A lower bound worked in full for 1,1-disilylethylene (C₂H₈Si₂), (4e, 4o)

The model geometry is C2v, with these bond lengths in Å: C1–C2 1.33; Si1–C2, Si2–C2 1.89; C1–H1, C1–H2 1.08; Si1–H3, Si2–H6 1.47; Si1–H4, Si1–H5, Si2–H7, Si2–H8 1.47. Angles: Si2–C2–Si1 118°, H3–Si1–C2 110°, H4–Si1–C2 109°, H1–C1–C2 123°. Dihedrals: H4–Si1–C2–Si2 60°, Si2–C2–Si1–H3 180°, C1–C2–Si1–H3 0°, H1–C1–C2–Si1 180°, H2–C1–C2–Si1 0°. H is the Coulomb Hamiltonian of 4 electrons in the 4 natural orbitals of a ¹A₁ CASSCF/cc-pVDZ solution, with 22 inner orbitals (10 a₁, 2 a₂, 2 b₁, 8 b₂) kept full.

Orbitals (C2v labels; main atomic weights):
1 (a₁): σ(C1–C2); C2 2p 39%, C1 2p 36%
2 (b₁): π(C1–C2); C2 2p 49%, C1 2p 47%
3 (b₁): π*(C1–C2); C1 2p 52%, C2 2p 47%
4 (a₁): σ*(C1–C2); C2 2p 27%, C1 2p 25%, C1 2s 24%

With E_pq = Σ_σ a†_pσ a_qσ, and leaving out the constant energy of the nuclei and inner orbitals, H = Σ h_pq E_pq + ½ Σ (pq|rs)(E_pq E_rs − δ_qr E_ps). The integrals below, rounded to whole millihartrees (mEh), define this finite model, whose lower bounds say nothing about the continuum. Those not related to them by permutation symmetry are zero.
h₁₁ = −2426, h₂₂ = −1781, h₃₃ = −1539, h₄₄ = −1250, h₁₄ = −13, h₂₃ = −11
(11|11) = 721, (22|22) = 442, (33|33) = 505, (44|44) = 696, (11|22) = 499, (11|33) = 513, (11|44) = 683, (22|33) = 460, (22|44) = 503, (33|44) = 539
(12|12) = 51, (13|13) = 18, (14|14) = 150, (23|23) = 136, (24|24) = 31, (34|34) = 49
(11|14) = 10, (11|23) = 8, (12|13) = 4, (12|24) = 1, (12|34) = 45, (13|24) = 23, (13|34) = 4, (14|22) = 2, (14|23) = 111, (14|33) = 11, (14|44) = 10, (22|23) = 2, (23|33) = 12, (23|44) = 8, (24|34) = 2

Enclose its lowest singlet energy E by a trial state and a certificate short enough to check.

Energy bounds are rounded outwards (lower ones down, upper ones up), and floors on eigenvalues and the certificate's constant are rounded down. Gaps come from the printed energies.

The determinant Φ with occupations |2200⟩ has E₀ = 2h₁₁ + 2h₂₂ + (11|11) + (22|22) + 4(11|22) − 2(12|12) = −5357. These orthogonal functions have its spin:
E₃₂²Φ/2, with coupling to Φ (23|23) = 136, lies −2h₂₂ + 2h₃₃ − (22|22) + (33|33) − 4(11|22) + 4(11|33) + 2(12|12) − 2(13|13) = 669 above it
E₃₂E₄₁Φ, with squared norm 4 and coupling to Φ −2(13|24) + 4(14|23) = 398
E₄₁²Φ/2, with coupling to Φ (14|14) = 150
E₃₁²E₄₂²Φ/4, with coupling to Φ 0
On Φ and these, H − E₀ has the lower triangle [0; 136, 669; 398, 354, 7078; 150, 0, 354, 2383; 0, 150, 398, 136, 3038]. The coefficients 1, −0.17, −0.04, −0.06, 0.02 give E ≤ −5357 − 51.0967/1.0393 ≤ −5406.16. Full CI, which is numerically exact, gives E ≤ −5408.967, so the correlation energy E₀ − E is 51.967 mEh.

On 4 electrons, H is a sum over pairs of K = (h + h′)/3 + v, where h and h′ act on the pair's two electrons and v is their repulsion. A singlet has on average 3 singlet and 3 triplet pairs. Each costs at least K's lowest eigenvalue for its spin (the D condition). The normalized pair 11 has 2×(−2426)/3 + 721 = −896.3, and 12 has (−2426 − 1781)/3 + 499 ± 51. Here are K's blocks, as rounded lower triangles, each with a floor on its eigenvalues that was proved by exact elimination.
Singlet 11, 14, 22, 23, 33, 44: [−896.3; 8.0, −392.3; 51.0, 1.4, −745.3; 5.7, 68.0, −2.4, −510.7; 18.0, 5.7, 136.0, 11.8, −521.0; 150.0, 8.0, 31.0, 2.8, 49.0, −137.3] ≥ −937.1
Singlet 12, 13, 24, 34: [−852.3; 8.3, −790.7; −1.3, 156.0, −476.3; 134.0, 10.7, 6.3, −341.7] ≥ −886.6
Triplet 12, 13, 24, 34: [−954.3; 0.3, −826.7; 3.3, −66.0, −538.3; −88.0, −2.7, 2.3, −439.7] ≥ −969.0
Triplet 14, 23: [−692.3; 22.0, −782.7] ≥ −787.8
So E ≥ −3×937.1 − 3×969.0 = −5718.3, a gap of 595% of the correlation energy.

Holes give the Q condition. The full shell has the Fock elements F₁₁ = −2426 + 721 + 2×499 − 51 + 2×513 − 18 + 2×683 − 150 = 1466, F₂₂ = −1781 + 442 + 2×499 − 51 + 2×460 − 136 + 2×503 − 31 = 1367, F₃₃ = −1539 + 505 + 2×513 − 18 + 2×460 − 136 + 2×539 − 49 = 1787, F₄₄ = −1250 + 696 + 2×683 − 150 + 2×503 − 31 + 2×539 − 49 = 2666, F₁₄ = 28 and F₂₃ = 29, and the energy tr(h + F) = 290. Its 4 holes have −F for h and the same repulsion, and form 3 singlet and 3 triplet pairs.
Singlet 11, 14, 22, 23, 33, 44: [−256.3; 0.9, −544.3; 51.0, 1.4, −469.3; 5.7, 68.0, −10.8, −455.3; 18.0, 5.7, 136.0, 3.3, −686.3; 150.0, 0.9, 31.0, 2.8, 49.0, −1081.3] ≥ −1112.7
Singlet 12, 13, 24, 34: [−394.3; 2.3, −553.3; −6.3, 156.0, −810.3; 134.0, 5.7, 0.3, −896.3] ≥ −930.0
Triplet 12, 13, 24, 34: [−496.3; −5.7, −589.3; 8.3, −66.0, −872.3; −88.0, 2.3, −3.7, −994.3] ≥ −1009.5
Triplet 14, 23: [−844.3; 22.0, −727.3] ≥ −848.4
So E ≥ 290 − 3×1112.7 − 3×1009.5 = −6076.6, a gap of 1285%.

Subtracting squares first does better. Let γ_pq = ⟨E_pq⟩ and Γ_pq,rs = Σ_στ ⟨a†_pσ a†_qτ a_sτ a_rσ⟩ = Γ_qp,sr = Γ_rs,pq in a real state, so that ⟨H⟩ = Σ h_pq γ_pq + ½ Σ (pr|qs) Γ_pq,rs. ‖B‖² is ⟨B†B⟩ summed over any spin components, P†_pq = a†_p↑a†_q↓ + a†_q↑a†_p↓ (one term if p = q), T†_pq creates a normalized triplet pair, and σ_pq = a†_p σ a_q with Pauli's matrices.
s₁ = ‖T†₁₄‖² = 3 − 1.5γ₁₁ − 1.5γ₄₄ + 0.5Γ₁₄,₁₄ − 0.5Γ₁₄,₄₁
s₂ = ‖P†₂₂ + 0.99P†₁₁ + 0.21P†₃₃ − 0.03P†₂₃‖² = 2.026 − 0.9801γ₁₁ − 1.0009γ₂₂ − 0.045γ₃₃ + 0.0726γ₂₃ + 0.49005Γ₁₁,₁₁ + 0.5Γ₂₂,₂₂ + 0.0009Γ₂₃,₂₃ + 0.0009Γ₂₃,₃₂ + 0.02205Γ₃₃,₃₃ + 0.99Γ₁₁,₂₂ − 0.0594Γ₁₁,₂₃ + 0.2079Γ₁₁,₃₃ − 0.06Γ₂₂,₂₃ + 0.21Γ₂₂,₃₃ − 0.0126Γ₂₃,₃₃
s₃ = ‖E₁₄ + 0.36E₂₃ + 0.15E₃₂ + 0.1E₄₁‖² = 0.01γ₁₁ + 0.0225γ₂₂ + 0.1296γ₃₃ + γ₄₄ + 1.01Γ₁₄,₄₁ + 0.1521Γ₂₃,₃₂ + 0.2Γ₁₁,₄₄ + 0.372Γ₁₂,₄₃ + 0.75Γ₁₃,₄₂ + 0.108Γ₂₂,₃₃
s₄ = ‖E₁₂ + 0.55E₄₃‖² = γ₂₂ + 0.3025γ₃₃ + Γ₁₂,₂₁ + 0.3025Γ₃₄,₄₃ + 1.1Γ₁₃,₂₄
s₅ = ‖P†₁₁ + 0.07P†₄₄ + 0.04P†₁₄‖² = 1.0081 − 1.0016γ₁₁ − 0.0065γ₄₄ − 0.0856γ₁₄ + 0.5Γ₁₁,₁₁ + 0.0016Γ₁₄,₁₄ + 0.0016Γ₁₄,₄₁ + 0.00245Γ₄₄,₄₄ + 0.08Γ₁₁,₁₄ + 0.07Γ₁₁,₄₄ + 0.0056Γ₁₄,₄₄
s₆ = ‖E₂₃ − 0.39E₁₄ + 0.14E₃₂ + 0.06E₄₁‖² = 0.0036γ₁₁ + 0.0196γ₂₂ + γ₃₃ + 0.1521γ₄₄ + 0.1557Γ₁₄,₄₁ + 1.0196Γ₂₃,₃₂ − 0.0468Γ₁₁,₄₄ + 0.0108Γ₁₂,₄₃ − 0.7632Γ₁₃,₄₂ + 0.28Γ₂₂,₃₃
s₇ = ‖σ₁₄ + 0.37σ₂₃ − 0.1σ₃₂ − 0.08σ₄₁‖² = 0.0192γ₁₁ + 0.03γ₂₂ + 0.4107γ₃₃ + 3γ₄₄ − 2.0128Γ₁₄,₁₄ − 1.0064Γ₁₄,₄₁ − 0.2938Γ₂₃,₂₃ − 0.1469Γ₂₃,₃₂ + 0.48Γ₁₁,₄₄ + 0.5184Γ₁₂,₃₄ + 0.2592Γ₁₂,₄₃ − 1.512Γ₁₃,₂₄ − 0.756Γ₁₃,₄₂ + 0.222Γ₂₂,₃₃
s₈ = ‖E₁₃ − 0.1E₄₃ + 0.05E₁₂‖² = 0.0025γ₂₂ + 1.01γ₃₃ + 0.1γ₂₃ + 0.0025Γ₁₂,₂₁ + Γ₁₃,₃₁ + 0.01Γ₃₄,₄₃ + 0.1Γ₁₂,₃₁ − 0.01Γ₁₃,₂₄ − 0.2Γ₁₃,₃₄
s₉ = ‖E₂₄ + 0.54E₁₃ + 0.04E₄₂‖² = 0.0016γ₂₂ + 0.2916γ₃₃ + γ₄₄ + 0.2916Γ₁₃,₃₁ + 1.0016Γ₂₄,₄₂ + 0.0432Γ₁₂,₃₄ + 1.08Γ₁₄,₃₂ + 0.08Γ₂₂,₄₄
s₁₀ = ‖P†₂₃ + 0.71P†₁₁ − 0.66P†₂₂ − 0.05P†₃₃‖² = 2.9422 − 0.5041γ₁₁ − 1.4356γ₂₂ − 1.0025γ₃₃ + 1.42γ₂₃ + 0.25205Γ₁₁,₁₁ + 0.2178Γ₂₂,₂₂ + Γ₂₃,₂₃ + Γ₂₃,₃₂ + 0.00125Γ₃₃,₃₃ − 0.4686Γ₁₁,₂₂ + 1.42Γ₁₁,₂₃ − 0.0355Γ₁₁,₃₃ − 1.32Γ₂₂,₂₃ + 0.033Γ₂₂,₃₃ − 0.1Γ₂₃,₃₃

In ⟨H⟩ − 127.6s₁ − 53s₂ − 512s₃ − 118.4s₄ − 185s₅ − 128s₆ − 47s₇ − 60.3s₈ − 110s₉ − 7s₁₀, these coefficients change:
constant: −3×127.6 − 2.026×53 − 1.0081×185 − 2.9422×7 ≥ −697.28
γ₁₁: −2426 + 1.5×127.6 + 0.9801×53 − 0.01×512 + 1.0016×185 − 0.0036×128 − 0.0192×47 + 0.5041×7 ≈ −2000.31
γ₂₂: −1781 + 1.0009×53 − 0.0225×512 − 118.4 − 0.0196×128 − 0.03×47 − 0.0025×60.3 − 0.0016×110 + 1.4356×7 ≈ −1852.07
γ₃₃: −1539 + 0.045×53 − 0.1296×512 − 0.3025×118.4 − 128 − 0.4107×47 − 1.01×60.3 − 0.2916×110 + 1.0025×7 ≈ −1872.05
γ₄₄: −1250 + 1.5×127.6 − 512 + 0.0065×185 − 0.1521×128 − 3×47 − 110 ≈ −1839.87
γ₁₄: −26 + 0.0856×185 ≈ −10.16
γ₂₃: −22 − 0.0726×53 − 0.1×60.3 − 1.42×7 ≈ −41.82
Γ₁₁,₁₁: 360.5 − 0.49005×53 − 0.5×185 − 0.25205×7 ≈ 240.26
Γ₁₂,₂₁: 51 − 118.4 − 0.0025×60.3 ≈ −67.55
Γ₁₃,₃₁: 18 − 60.3 − 0.2916×110 ≈ −74.38
Γ₁₄,₁₄: 683 − 0.5×127.6 − 0.0016×185 + 2.0128×47 ≈ 713.51
Γ₁₄,₄₁: 150 + 0.5×127.6 − 1.01×512 − 0.0016×185 − 0.1557×128 + 1.0064×47 ≈ −276.24
Γ₂₂,₂₂: 221 − 0.5×53 − 0.2178×7 ≈ 192.98
Γ₂₃,₂₃: 460 − 0.0009×53 + 0.2938×47 − 7 ≈ 466.76
Γ₂₃,₃₂: 136 − 0.0009×53 − 0.1521×512 − 1.0196×128 + 0.1469×47 − 7 ≈ −72.53
Γ₂₄,₄₂: 31 − 1.0016×110 ≈ −79.18
Γ₃₃,₃₃: 252.5 − 0.02205×53 − 0.00125×7 ≈ 251.32
Γ₃₄,₄₃: 49 − 0.3025×118.4 − 0.01×60.3 ≈ 12.58
Γ₄₄,₄₄: 348 − 0.00245×185 ≈ 347.55
Γ₁₁,₁₄: 20 − 0.08×185 = 5.2
Γ₁₁,₂₂: 51 − 0.99×53 + 0.4686×7 ≈ 1.81
Γ₁₁,₂₃: 8 + 0.0594×53 − 1.42×7 ≈ 1.21
Γ₁₁,₃₃: 18 − 0.2079×53 + 0.0355×7 ≈ 7.23
Γ₁₁,₄₄: 150 − 0.2×512 − 0.07×185 + 0.0468×128 − 0.48×47 ≈ 18.08
Γ₁₂,₃₁: 8 − 0.1×60.3 = 1.97
Γ₁₂,₃₄: 46 − 0.5184×47 − 0.0432×110 ≈ 16.88
Γ₁₂,₄₃: 222 − 0.372×512 − 0.0108×128 − 0.2592×47 ≈ 17.97
Γ₁₃,₂₄: 90 − 1.1×118.4 + 1.512×47 + 0.01×60.3 ≈ 31.43
Γ₁₃,₃₄: 8 + 0.2×60.3 = 20.06
Γ₁₃,₄₂: 222 − 0.75×512 + 0.7632×128 + 0.756×47 ≈ −28.78
Γ₁₄,₃₂: 46 − 1.08×110 = −72.8
Γ₁₄,₄₄: 20 − 0.0056×185 ≈ 18.96
Γ₂₂,₂₃: 4 + 0.06×53 + 1.32×7 = 16.42
Γ₂₂,₃₃: 136 − 0.21×53 − 0.108×512 − 0.28×128 − 0.222×47 − 0.033×7 ≈ 23.07
Γ₂₂,₄₄: 31 − 0.08×110 = 22.2
Γ₂₃,₃₃: 24 + 0.0126×53 + 0.1×7 ≈ 25.37
Sharing each, unrounded, among its equal moments gives new integrals, and a new K.
Singlet 11, 14, 22, 23, 33, 44: [−853.02; 1.28, −842.80; 1.81, 1.41, −848.76; 0.85, 8.60, 1.75, −847.14; 7.23, 5.66, 23.07, 8.08, −745.39; 18.08, 11.01, 22.20, 2.83, 49.00, −531.48] ≥ −854.50
Singlet 12, 13, 24, 34: [−852.68; 2.02, −852.16; 1.31, 1.32, −806.82; 17.43, 19.34, 3.03, −685.72] ≥ −854.51
Triplet 12, 13, 24, 34: [−717.58; 0.05, −703.41; 0.69, 30.10, −648.47; −0.54, 0.72, −0.97, −710.89] ≥ −717.66
Triplet 14, 23: [−290.31; 81.40, −702.08] ≥ −717.60
So E ≥ −697.28 − 3×854.51 − 3×717.66 = −5413.79, a gap of 9.3%, and with the short trial state −5413.79 ≤ E ≤ −5406.16.

What each square buys, with the weights optimized afresh each time:
square | E ≥ with those up to it | E ≥ with all but it
s₁ | −5622 | −5501.6
s₂ | −5544.0 | −5508.8
s₃ | −5464.6 | −5520.1
s₄ | −5438.9 | −5445.3
s₅ | −5425.3 | −5425.3
s₆ | −5424.5 | −5420.7
s₇ | −5422.3 | −5422.0
s₈ | −5418.9 | −5419.6
s₉ | −5416.2 | −5416.8
s₁₀ | −5413.2 | −5416.2

A semidefinite program over all squares of aa, a†a† and a†a (DQG) certifies −5410.101 (a gap of 2.2%, in 0.02 s). Adding T1 and T2′, the sums of two squares of cubic operators whose three-electron terms cancel, gives −5408.972 (a gap of 0.0096%, in 0.04 s).